Chiral Rabi model with a Kerr term: bounds on ⟨b†b⟩

A doublet (σz = ±1, σ₊ = σ₋† = |↑⟩⟨↓|) couples to untruncated oscillators a and b. In units of a's quantum,
H = a†a + b†b + 0.1a†²a² + 1.5(aσ₊ + a†σ₋) + 1.5(b†σ₊ + bσ₋).
Enclose ⟨b†b⟩ in the lowest of the states that H connects to |0,0,↓⟩ (no quanta in a, none in b).

Bounds are rounded outwards (lower ones down, upper ones up), and pivots are rounded down. Widths come from the printed numbers.

aσ₊ annihilates |0,0,↓⟩, and b†σ₊ and a†σ₋ alternately generate |0,0,↓⟩, |0,1,↑⟩, |1,1,↓⟩, |1,2,↑⟩, |2,2,↓⟩, …. In this chain d(n) = ⟨n|H|n⟩ and β(n) = ⟨n−1|H|n⟩², counting sites from 0.
|j,j,↓⟩: d(2j) = j + j + 0.1j(j−1) = 0.1j² + 1.9j, β(2j) = 2.25j.
|j,j+1,↑⟩: d(2j+1) = j + (j+1) + 0.1j(j−1) = 0.1j² + 1.9j + 1, β(2j+1) = 2.25(j+1).
Thus d = 0, 1, 2, 3, 4.2, 5.2, 6.6, 7.6, … and β = 0, 2.25, 2.25, 4.5, 4.5, 6.75, 6.75, 9, ….

The lowest state is a trial state for H + εb†b, whose lowest level therefore obeys E(ε) ≤ E(0) + ε⟨b†b⟩. So E(0) is needed from above, and E(±ε) from below. The state ψ = (100, −100, 67, −41, 19, −9, 3, −1) has Σψ² = 26622 and Σdψ² = 10000 + 8978 + 5043 + 1516.2 + 421.2 + 59.4 + 7.6 = 26025.4, and the links subtract 2(10000√2.25 + 6700√2.25 + 2747√4.5 + 779√4.5 + 171√6.75 + 27√6.75 + 3√9) ≥ 66106.3, so ⟨H⟩ ≤ (26025.4 − 66106.3)/26622 ≤ −1.5055. Its own value of b†b, (10000 + 4489 + 3362 + 722 + 243 + 27 + 4)/26622 ≈ 0.708, is no bound.

For ε = 0.05, d(2j) = 0.1j² + 1.95j and d(2j+1) = 0.1j² + 1.95j + 1.05. For any weight q > 0, a link can lower the energy by at most qψ(n)² + (β/q)ψ(n−1)², by a completed square. So H ≥ diag R, with R(n) = d(n) − q(n) − β(n+1)/q(n+1) and q(0) = 0. The weights q(2j) = 1.5j and q(2j+1) = 1.5(j+1) give
R(2j) = 0.1j² + 1.95j − 1.5j − 1.5 = 0.1j² + 0.45j − 1.5,
R(2j+1) = 0.1j² + 1.95j + 1.05 − 1.5(j+1) − 1.5 = 0.1j² + 0.45j − 1.95.
Beyond site 7, R(n) ≥ R(9) = 1.45 ≥ x = −1.471, so there the pivots of H − x, eliminated inwards by p(n) = d(n) − x − β(n+1)/p(n+1), are at least q(n). From q(8) = 6, rounding down:
p(7): 9.271 − 9/6 → 7.771
p(6): 8.221 − 9/7.771 → 7.0628
p(5): 6.821 − 6.75/7.0628 → 5.8652
p(4): 5.771 − 6.75/5.8652 → 4.6201
p(3): 4.571 − 4.5/4.6201 → 3.5969
p(2): 3.521 − 4.5/3.5969 → 2.2699
p(1): 2.521 − 2.25/2.2699 → 1.5297
p(0): 1.471 − 2.25/1.5297 → 0.0001
All are positive, so E(0.05) ≥ −1.471.

For ε = −0.05, d(2j) = 0.1j² + 1.85j and d(2j+1) = 0.1j² + 1.85j + 0.95. The same q gives R(2j) = 0.1j² + 0.35j − 1.5 and R(2j+1) = 0.1j² + 0.35j − 2.05. Beyond site 7, R(n) ≥ R(9) = 0.95 ≥ x = −1.542, and from q(8) = 6:
p(7): 8.942 − 9/6 → 7.442
p(6): 7.992 − 9/7.442 → 6.7826
p(5): 6.592 − 6.75/6.7826 → 5.5968
p(4): 5.642 − 6.75/5.5968 → 4.4359
p(3): 4.442 − 4.5/4.4359 → 3.4275
p(2): 3.492 − 4.5/3.4275 → 2.179
p(1): 2.492 − 2.25/2.179 → 1.4594
p(0): 1.542 − 2.25/1.4594 → 0.0002
So E(−0.05) ≥ −1.542.

Hence ⟨b†b⟩ ≥ (−1.471 + 1.5055)/0.05 = 0.69 and ⟨b†b⟩ ≤ (−1.5055 + 1.542)/0.05 = 0.73. With more digits in the energies, and ⟨b†b⟩ ≈ 0.709 as the scale:
last site kept | ε | lower | upper | width/⟨b†b⟩
3 | ±0.1 | −0.13 | 1.63 | 2.5
3 | ±0.01 | −7.8 | 9.3 | 24
3 | ±0.001 | −85 | 87 | 243
7 | ±0.1 | 0.684 | 0.737 | 0.075
7 | ±0.01 | 0.699 | 0.720 | 0.030
7 | ±0.001 | 0.63 | 0.79 | 0.23
12 | ±0.1 | 0.684 | 0.736 | 0.073
12 | ±0.01 | 0.7067 | 0.7118 | 0.0072
12 | ±0.001 | 0.70899 | 0.70950 | 7.2e-4

The curvature −E″(0) ≈ 0.51 adds about 0.51|ε| to the width at small ε, while errors in the energies are divided by |ε|. From the row with last site 12 and ε = ±0.001, 0.70899 ≤ ⟨b†b⟩ ≤ 0.70950.